Positive operators on two qubits: is AB + BA ≥ 0?

X, Y, Z are Pauli matrices, and a string is a product of them. Show that A and B are nonnegative, and decide whether AB + BA ≥ 0, as it would be for numbers.
  (a) A = 7 − 3X₂ + 3Z₁X₂ + Y₁Y₂; B = 11 − 4X₂ + 4Z₁X₂ + 4Z₁Z₂
  (b) A = 8 + 4X₂ + 3Z₁X₂ + Y₁Y₂; B = 6 − 3X₂ + Z₁X₂ + 3Z₁Z₂
  (c) A = 5 − 3X₂ − Z₁X₂ + 2Y₁Y₂; B = 7 − 4X₂ + 2Z₁X₂ − 3Z₁Z₂
  (d) A = 6 − X₂ + 3Z₁X₂ + Y₁Y₂; B = 7 + 4X₂ − 2Z₁X₂ + 3Z₁Z₂

Bounds are rounded outwards (lower ones down, upper ones up).

(a) A sum Σ aP of mutually anticommuting strings squares to Σ a², so it is at least −√(Σ a²). Splitting the terms into such groups,
  −3X₂ + Y₁Y₂ ≥ −√(9 + 1) = −√10
  3Z₁X₂ ≥ −3
and A ≥ 4 − √10 ≥ 0.83. Likewise
  4Z₁X₂ + 4Z₁Z₂ ≥ −√(16 + 16) = −4√2
  −4X₂ ≥ −4
and B ≥ 7 − 4√2 ≥ 1.34. If A and B commuted, that would settle it. But AB − BA = 24iZ₁Y₂ − 24iY₂ + 8iY₁Z₂.

Anticommuting pairs drop out of the symmetric product: AB + BA = 202 − 48Z₁ − 122X₂ + 122Z₁X₂ + 8X₁Z₂ − 8X₁X₂ + 22Y₁Y₂ + 56Z₁Z₂. The question is whether M = AB + BA = 202 + 2H is nonnegative, where H = −24Z₁ − 61X₂ + 61Z₁X₂ + 4X₁Z₂ − 4X₁X₂ + 11Y₁Y₂ + 28Z₁Z₂.

Take the state (unnormalized, with Z = 1 on ↑):
  5|↓↑⟩ + 4|↓↓⟩ on sites 1 and 2, with ⟨Z₁⟩ = −1, ⟨X₂⟩ = 40/41, ⟨X₁X₂⟩ = ⟨X₁Z₂⟩ = ⟨Y₁Y₂⟩ = 0, ⟨Z₁X₂⟩ = −40/41, ⟨Z₁Z₂⟩ = −9/41
This gives ⟨H⟩ = −24·(−1) − 61·(40/41) + 61·(−40/41) + 28·(−9/41) = −4148/41 ≤ −101.1707. Then ⟨M⟩ = 202 + 2·(−4148/41) = −14/41 ≤ −0.3414, so the inequality is false. M's least eigenvalue (uncertified) is about −1.434.

(b) Grouping the terms,
  4X₂ + Y₁Y₂ ≥ −√(16 + 1) = −√17
  3Z₁X₂ ≥ −3
and A ≥ 5 − √17 ≥ 0.87. Likewise
  −3X₂ + 3Z₁Z₂ ≥ −√(9 + 9) = −3√2
  Z₁X₂ ≥ −1
and B ≥ 5 − 3√2 ≥ 0.75. But AB − BA = −24iZ₁Y₂ − 18iY₂ + 6iY₁Z₂.

Now AB + BA = 78 − 10Z₁ + 52Z₁X₂ + 2X₁Z₂ − 6X₁X₂ + 12Y₁Y₂ + 48Z₁Z₂. The question is whether M = AB + BA = 78 + 2H is nonnegative, where H = −5Z₁ + 26Z₁X₂ + X₁Z₂ − 3X₁X₂ + 6Y₁Y₂ + 24Z₁Z₂.

Take the state:
  3|↑↑⟩ − 7|↑↓⟩ + 2|↓↑⟩ + |↓↓⟩ on sites 1 and 2, with ⟨Z₁⟩ = 53/63, ⟨X₁X₂⟩ = −22/63, ⟨X₁Z₂⟩ = 26/63, ⟨Y₁Y₂⟩ = −34/63, ⟨Z₁X₂⟩ = −46/63, ⟨Z₁Z₂⟩ = −43/63
This gives ⟨H⟩ = −5·(53/63) + 26·(−46/63) + 26/63 − 3·(−22/63) + 6·(−34/63) + 24·(−43/63) = −2605/63 ≤ −41.3492. Then ⟨M⟩ = 78 + 2·(−2605/63) = −296/63 ≤ −4.6984, so the inequality is false. M's least eigenvalue is about −4.735.

(c) Grouping the terms,
  −3X₂ + 2Y₁Y₂ ≥ −√(9 + 4) = −√13
  −Z₁X₂ ≥ −1
and A ≥ 4 − √13 ≥ 0.39. Likewise
  −4X₂ − 3Z₁Z₂ ≥ −√(16 + 9) = −5
  2Z₁X₂ ≥ −2
and B ≥ 0. But AB − BA = −18iZ₁Y₂ − 6iY₂ + 16iY₁Z₂.

Now AB + BA = 90 − 4Z₁ − 82X₂ + 6Z₁X₂ + 8X₁Z₂ + 12X₁X₂ + 28Y₁Y₂ − 30Z₁Z₂. The question is whether M = AB + BA = 90 + 2H is nonnegative, where H = −2Z₁ − 41X₂ + 3Z₁X₂ + 4X₁Z₂ + 6X₁X₂ + 14Y₁Y₂ − 15Z₁Z₂.

Take these blocks side by side:
  |↑⟩ − |↓⟩ on site 1, with ⟨X₁⟩ = −1, ⟨Y₁⟩ = ⟨Z₁⟩ = 0
  |↑⟩ + |↓⟩ on site 2, with ⟨X₂⟩ = 1, ⟨Y₂⟩ = ⟨Z₂⟩ = 0
A term's mean is the product of its parts' means in the blocks. This gives ⟨H⟩ = −41 + 6·(−1) = −47. Then ⟨M⟩ = 90 + 2·(−47) = −4, so the inequality is false. M's least eigenvalue is about −4.399.

(d) Grouping the terms,
  −X₂ + Y₁Y₂ ≥ −√(1 + 1) = −√2
  3Z₁X₂ ≥ −3
and A ≥ 3 − √2 ≥ 1.58. Likewise
  4X₂ + 3Z₁Z₂ ≥ −√(16 + 9) = −5
  −2Z₁X₂ ≥ −2
and B ≥ 0. But AB − BA = 6iZ₁Y₂ − 18iY₂ − 8iY₁Z₂.

Now AB + BA = 64 + 28Z₁ + 34X₂ + 18Z₁X₂ − 4X₁Z₂ − 6X₁X₂ + 14Y₁Y₂ + 36Z₁Z₂. The question is whether M = AB + BA = 64 + 2H is nonnegative, where H = 14Z₁ + 17X₂ + 9Z₁X₂ − 2X₁Z₂ − 3X₁X₂ + 7Y₁Y₂ + 18Z₁Z₂.

Take the state:
  |↑↓⟩ − 6|↓↑⟩ + |↓↓⟩ on sites 1 and 2, with ⟨Z₁⟩ = ⟨Z₁Z₂⟩ = −18/19, ⟨X₂⟩ = ⟨X₁X₂⟩ = ⟨Y₁Y₂⟩ = −6/19, ⟨X₁Z₂⟩ = −1/19, ⟨Z₁X₂⟩ = 6/19
This gives ⟨H⟩ = 14·(−18/19) + 17·(−6/19) + 9·(6/19) − 2·(−1/19) − 3·(−6/19) + 7·(−6/19) + 18·(−18/19) = −34. Then ⟨M⟩ = 64 + 2·(−34) = −4, so the inequality is false. M's least eigenvalue is about −4.651.